Proving the ground-state spin of a seven-site cluster with 15 bonds as the repulsion varies

The seven sites have one orbital each, and the 15 bonds are 1–2–3–4–5–6, 1–3, 1–4, 1–5, 1–6, 1–7, 2–7, 3–5, 3–7, 4–7 and 5–7. The Hamiltonian is H = −t Σ hᵢⱼ + U Σ nᵢ↑nᵢ↓, where hᵢⱼ = Σσ (c†ᵢσ cⱼσ + h.c.) hops along a bond. Here t = −1, so energies are in units of |t|.

E(S) is the finite model's lowest energy with four electrons and total spin S. Which spin is lowest at each point of 4 ≤ U ≤ 16?

Lower bounds are rounded down, intervals where the spin is proved are rounded inwards, and those that contain a crossing outwards. Percentages come from the printed intervals.

The one-electron levels are −1.807, −1.741, −1 (twice), 0.178, 0.780 and 4.590, so four free electrons close a shell below a gap of 0.741. Values on a grid prove nothing in between, but each E is a minimum of functions linear in U, and so is concave. It therefore lies above the chord through any two lower bounds, between their points, and below the straight line ⟨H(U)⟩ of any one trial state, whose slope is that state's number of doubly occupied sites. The lower bounds below come from verified Cholesky factorizations (the numbers of multiplets are 196 for S = 0 and 35 for S = 2; 0.1 s in all), and the lines from the lowest state at each point, rounded upwards.

U | E(0) ≥ | line above E(0) | E(2) ≥ | line above E(2) | other spins ≥
4 | −5.8433 | −6.3689 + 0.1315U | −5.5474 | −5.5473 | −5.6617
7.8 | −5.5458 | −5.9046 + 0.0461U | −5.5474 | −5.5473 | −5.5110
8 | −5.5368 | −5.8891 + 0.0441U | −5.5474 | −5.5473 | −5.5062
16 | −5.3484 | −5.5493 + 0.0126U | −5.5474 | −5.5473 | −5.4027

Between U = 7.8 and 4, the chord under E(0) minus the line −5.5473 above E(2) goes from 0.0015 to −0.2960, which gives S = 2 from 7.8 down to 7.781. The points were chosen one at a time, each near the middle of a long stretch that was still open. Using every interval's chords and the lines from its two ends, they decide this much:

point added | proved | share of the range left open
4 and 16 | S = 0 on (4, 5.64); S = 2 on (11.18, 16) | 46%
8 | S = 0 on (4, 7.74); S = 2 on (7.87, 16) | 1.1%
7.8 | S = 0 on (4, 7.748); S = 2 on (7.781, 16) | 0.28%

The singlet and the quintet cross somewhere in 7.748 ≤ U ≤ 7.781. At U = 7.8 their lines' slopes are 0.0461 and 0, so raising U favours the quintet.